Testing a local energy checked on a grid for a quartic potential on the line

(a) A particle on the line has H = −d²/dx² + V with V = 4x⁴ − |x|³/4 − 4|x| (ħ²/2m = 1). E₀ is its lowest energy among odd states. Writing ψ = xf(|x|) makes f a radial function in 3 dimensions, with ∇²f = f″ + 2f′/x and weight x². Below, x stands for |x|. Let C be the least value of Hξ/ξ at x = 1/2, 1 and 2, where ξ > 0 stands for f and has −ξ′/ξ = 7x²/4 + 1/2. Prove or refute the claim E₀ ≥ C.
(b) As in (a), with V = 4x⁴ − |x|³ − 4|x| and −ξ′/ξ = 5x²/3 + 1/3.
(c) As in (a), with V = 4x⁴ − 2|x|³ − 4|x| and −ξ′/ξ = 7x²/4 + 1/4.

Bounds are rounded outwards (lower ones down, upper ones up), and in the proof C is rounded towards E₀. Gaps and percentages come from the rounded numbers as printed.

(a) The local energy is 4x⁴ − x³/4 − 4x + (7x + 1/x) − (49x⁴/16 + 7x²/4 + 1/4) = 15x⁴/16 − x³/4 − 7x²/4 + 3x − 1/4 + 1/x, with the values
  x = 1/2: 15/256 − 1/32 − 7/16 + 3/2 − 1/4 + 2 = 727/256
  x = 1: 15/16 − 1/4 − 7/4 + 3 − 1/4 + 1 = 43/16
  x = 2: 15 − 2 − 7 + 6 − 1/4 + 1/2 = 49/4
so C = 43/16 < 2.688. But at x = 2/3 it is 5/27 − 2/27 − 7/9 + 2 − 1/4 + 3/2 = 31/12, which is lower, so Barta's inequality with ξ does not give C.

For real W(x), integrating ‖f′ + Wf‖² by parts gives H = A†A + U, with A = d/dx + W and U = V + div W − W², where div W = W′ + 2W/x (it is enough to treat f that vanish near x = 0). As A†A ≥ 0, E₀ ≥ inf U, and a number lies under U if the difference can be written with no negative term. With W = bx² + a, U = (4 − b²)x⁴ − x³/4 − 2abx² + (4b − 4)x − a² + 2a/x, and inf U is largest near a = 0.378 and b = 1.95. For W = 23x²/12 + 5/12,
  div W = 23x/3 + 5/(6x) and W² = 529x⁴/144 + 115x²/72 + 25/144
  U = 47x⁴/144 − x³/4 − 115x²/72 + 11x/3 − 25/144 + 5/(6x)
  x(U − 11/4) = 47x⁵/144 − x⁴/4 − 115x³/72 + 11x²/3 − 421x/144 + 5/6 = (x − 1)²[(x − 1)²(47x/144 + 215/288) + 89x²/288 + 7x/144] + (9/32)(x − 5/9)² ≥ 0
so E₀ ≥ 11/4 = 2.75. That exceeds C, so the claim is true here.

Upper bound. The mean energy of any trial state is at least E₀. The state f = e^(−a²x²/2) has ⟨xⁿ⁺²⟩/⟨xⁿ⟩ = (n + 3)/(2a²) and ⟨x⟩ = 2/(√π·a), and kinetic energy 3a²/2. So ⟨H⟩ = 3a²/2 + 15/a⁴ − 1/(√π·a³) − 8/(√π·a), which has a minimum near a = 1.54, and a = 3/2 gives E₀ ≤ 27/8 + 80/27 − 8/(27√π) − 16/(3√π) < 3.162.

So 2.750 ≤ E₀ ≤ 3.162, a gap of 8.4% of the height above the bottom of the well (4.92). Numerically (uncertified) E₀ ≈ 2.9696. On the same scale the lower bound misses it by 4.5%, and the upper by 3.9%. C = 2.6875 lies below the numerical E₀ by 5.7% of that scale.

(b) The local energy is 4x⁴ − x³ − 4x + (20x/3 + 2/(3x)) − (25x⁴/9 + 10x²/9 + 1/9) = 11x⁴/9 − x³ − 10x²/9 + 8x/3 − 1/9 + 2/(3x), with the values
  x = 1/2: 11/144 − 1/8 − 5/18 + 4/3 − 1/9 + 4/3 = 107/48
  x = 1: 11/9 − 1 − 10/9 + 8/3 − 1/9 + 2/3 = 7/3
  x = 2: 176/9 − 8 − 40/9 + 16/3 − 1/9 + 1/3 = 38/3
so C = 107/48 < 2.23. But at x = 2/3 it is 176/729 − 8/27 − 40/81 + 16/9 − 1/9 + 1 = 1544/729, which is lower, so Barta's inequality with ξ does not give C.

With W = bx² + a, U = (4 − b²)x⁴ − x³ − 2abx² + (4b − 4)x − a² + 2a/x, and inf U is largest near a = 0.280 and b = 1.86. For W = 11x²/6 + 7/24,
  div W = 22x/3 + 7/(12x) and W² = 121x⁴/36 + 77x²/72 + 49/576
  U = 23x⁴/36 − x³ − 77x²/72 + 10x/3 − 49/576 + 7/(12x)
  x(U − 47/20) = 23x⁵/36 − x⁴ − 77x³/72 + 10x²/3 − 7013x/2880 + 7/12 = (x − 2/3)²[(x − 1)²(23x/36 + 61/54) + 5x/72 + 79/432] + 73x²/3888 + 329x/77760 ≥ 0
so E₀ ≥ 47/20 = 2.35. That exceeds C, so the claim is true here.

Upper bound. The state f = e^(−a²x²/2) has ⟨xⁿ⁺²⟩/⟨xⁿ⟩ = (n + 3)/(2a²) and ⟨x⟩ = 2/(√π·a), and kinetic energy 3a²/2. So ⟨H⟩ = 3a²/2 + 15/a⁴ − 4/(√π·a³) − 8/(√π·a), which has a minimum near a = 1.50, and a = 3/2 gives E₀ ≤ 27/8 + 80/27 − 32/(27√π) − 16/(3√π) < 2.67.

So 2.35 ≤ E₀ ≤ 2.67, a gap of 6.9% of the height above the bottom of the well (4.65). Numerically (uncertified) E₀ ≈ 2.471. On the same scale the lower bound misses it by 2.6%, and the upper by 4.3%. C ≈ 2.229 lies below the numerical E₀ by 5.2% of that scale.

(c) The local energy is 4x⁴ − 2x³ − 4x + (7x + 1/(2x)) − (49x⁴/16 + 7x²/8 + 1/16) = 15x⁴/16 − 2x³ − 7x²/8 + 3x − 1/16 + 1/(2x), with the values
  x = 1/2: 15/256 − 1/4 − 7/32 + 3/2 − 1/16 + 1 = 519/256
  x = 1: 15/16 − 2 − 7/8 + 3 − 1/16 + 1/2 = 3/2
  x = 2: 15 − 16 − 7/2 + 6 − 1/16 + 1/4 = 27/16
so C = 3/2 = 1.5. But at x = 3/2 it is 1215/256 − 27/4 − 63/32 + 9/2 − 1/16 + 1/3 = 613/768, which is lower, so Barta's inequality with ξ does not give C.

With W = bx² + a, U = (4 − b²)x⁴ − 2x³ − 2abx² + (4b − 4)x − a² + 2a/x, and inf U is largest near a = 0.149 and b = 1.71. For W = 42x²/25 + 4/25,
  div W = 168x/25 + 8/(25x) and W² = 1764x⁴/625 + 336x²/625 + 16/625
  U = 736x⁴/625 − 2x³ − 336x²/625 + 68x/25 − 16/625 + 8/(25x)
  x(U − 41/25) = 736x⁵/625 − 2x⁴ − 336x³/625 + 68x²/25 − 1041x/625 + 8/25 = (x − 1)²[(736/625)x(x − 1/2)² + (954/625)(x − 275/636)² + 367/10600] + 4x⁴/625 + x³/125 ≥ 0
so E₀ ≥ 41/25 = 1.64. That exceeds C, so the claim is true here.

Upper bound. The state f = e^(−a²x²/2) has ⟨xⁿ⁺²⟩/⟨xⁿ⟩ = (n + 3)/(2a²) and ⟨x⟩ = 2/(√π·a), and kinetic energy 3a²/2. So ⟨H⟩ = 3a²/2 + 15/a⁴ − 8/(√π·a³) − 8/(√π·a), which has a minimum near a = 1.44, and a = 3/2 gives E₀ ≤ 27/8 + 80/27 − 64/(27√π) − 16/(3√π) < 2.00.

So 1.64 ≤ E₀ ≤ 2.00, a gap of 8.4% of the height above the bottom of the well (4.31). Numerically (uncertified) E₀ ≈ 1.725. On the same scale the lower bound misses it by 2.0%, and the upper by 6.4%. C = 1.5 lies below the numerical E₀ by 5.2% of that scale.